A stack of six layers of electrons and holes

Fermions with the Coulomb interaction fill parallel planes, each with density 1/(πr_s²) and a neutralizing background in that plane, with no tunnelling. In Hartree units, we bound the ground-state energy per particle, ε, for d = 0.6, 1.5 and 2.

Layer | Height z | Charge | r_s | Flavours | Principal masses
1 | 0 | −1 | 1.5 | 1 | 2
2 | d | 1 | 0.6 | 1 | 5
3 | 3d | −1 | 0.6 | 2 | 5, 20
4 | 4d | 1 | 1 | 4 | 1, 4
5 | 5d | 1 | 0.6 | 1 | 1
6 | 6d | 1 | 1.5 | 2 | 5

Bounds on ε are rounded outwards (lower ones down, upper ones up). Gaps and the trial's gain come from the printed numbers.

A layer with ν flavours has kinetic energy at least t = 1/(ν m r_s²), and its Fermi sea has the exchange energy −8/(3π√ν r_s), with m the masses' geometric mean and exchange reduced by the ellipse. From above, each layer is independently a sea, a polarized sea or a crystal (a polarized determinant of Gaussians on a triangular lattice). Let x be its share of the particles.

Layer | Share x | t | Exchange | Best state | Kinetic | Potential
1 | 4/92 | 0.2222 | −0.566 | sea | 0.222 | −0.566
2 | 25/92 | 0.5556 | −1.41 | sea | 0.556 | −1.415
3 | 25/92 | 0.1389 | −0.971 | polarized | 0.278 | −1.373
4 | 9/92 | 0.1250 | −0.412 | polarized | 0.500 | −0.824
5 | 25/92 | 2.7778 | −1.41 | sea | 2.778 | −1.415
6 | 4/92 | 0.0444 | −0.400 | crystal | 0.128 | −0.629
So Σxt = 0.967 and ε ≤ −0.22.

From below (Onsager, Lieb–Narnhofer), smear each charge of layer i, and its background, over a ball of radius Rᵢ, and let zᵢⱼ be the layers' distances. By Newton's theorem that can only lower repulsion, and leaves attraction alone if Rᵢ + Rⱼ ≤ zᵢⱼ. The smeared energy is positive, once the self-energies 3x/(5R) are added. A sheet's potential is −2πn|z|, so unsmearing the backgrounds costs xᵢ⟨|zᵢⱼ + h − h′| − zᵢⱼ⟩/r_s,j² for each ordered pair of layers, h and h′ being heights in their balls. Within a layer that's 18xR/(35r_s²). For hollow shells 3/5 and 18/35 become 1/2 and 2/3.

d = 0.6 | 1 | 2 | 3 | 4 | 5 | 6
R | 0.2 | 0.4 | 0.35 | 0.25 | 0.62 | 0.82
R/r_s | 0.13 | 0.67 | 0.58 | 0.25 | 1.0 | 0.55
self-energy | 0.130 | 0.408 | 0.466 | 0.235 | 0.263 | 0.032
own background | 0.002 | 0.155 | 0.136 | 0.013 | 0.241 | 0.008
Opposite charges about touch for 1–2 (0.2 + 0.4 ≤ 0.6) and 3–4 (0.35 + 0.25 ≤ 0.6). The overlap 5–6 (0.62 + 0.82 > 0.6) costs 0.009. The remaining overlap 4–5 costs less than 0.001. So ε ≥ 0.967 − 1.534 − 0.555 − 0.010, which certifies −1.14.

d = 1.5 | 1 | 2 | 3 | 4 | 5 | 6
R | 0.87 | 0.63 | 0.63 | 0.87 | 0.65 | 1.4
R/r_s | 0.58 | 1.1 | 1.1 | 0.87 | 1.1 | 0.93
self-energy | 0.030 | 0.259 | 0.259 | 0.067 | 0.251 | 0.019
own background | 0.009 | 0.245 | 0.245 | 0.044 | 0.252 | 0.014
Opposite charges about touch for 1–2 (0.87 + 0.63 ≤ 1.5) and 3–4 (0.63 + 0.87 ≤ 1.5). The overlaps 4–5 and 5–6 together cost less than 0.001. So ε ≥ 0.967 − 0.885 − 0.809 − 0.001, which certifies −0.73.

d = 2 | 1 | 2 | 3 | 4 | 5 | 6
R | 1.36 | 0.64 | 0.65 | 1.08 | 0.65 | 1.61
R/r_s | 0.91 | 1.1 | 1.1 | 1.1 | 1.1 | 1.1
self-energy | 0.019 | 0.255 | 0.251 | 0.054 | 0.251 | 0.016
own background | 0.014 | 0.248 | 0.252 | 0.054 | 0.252 | 0.016
Opposite charges about touch for 1–2 (1.36 + 0.64 ≤ 2). The overlap 5–6 costs less than 0.001. So ε ≥ 0.967 − 0.846 − 0.836 − 0.001, which certifies −0.72.

ε ≥ | d = 0.6 | d = 1.5 | d = 2
equal shells | −1.18 (R = 0.3) | −0.83 (R = 0.56) | −0.83 (R = 0.56)
unequal shells | −1.04 | −0.79 | −0.79
unequal balls | −1.14 | −0.73 | −0.72
best gap/1.19, the trial's gain over Σxt | 69% | 43% | 42%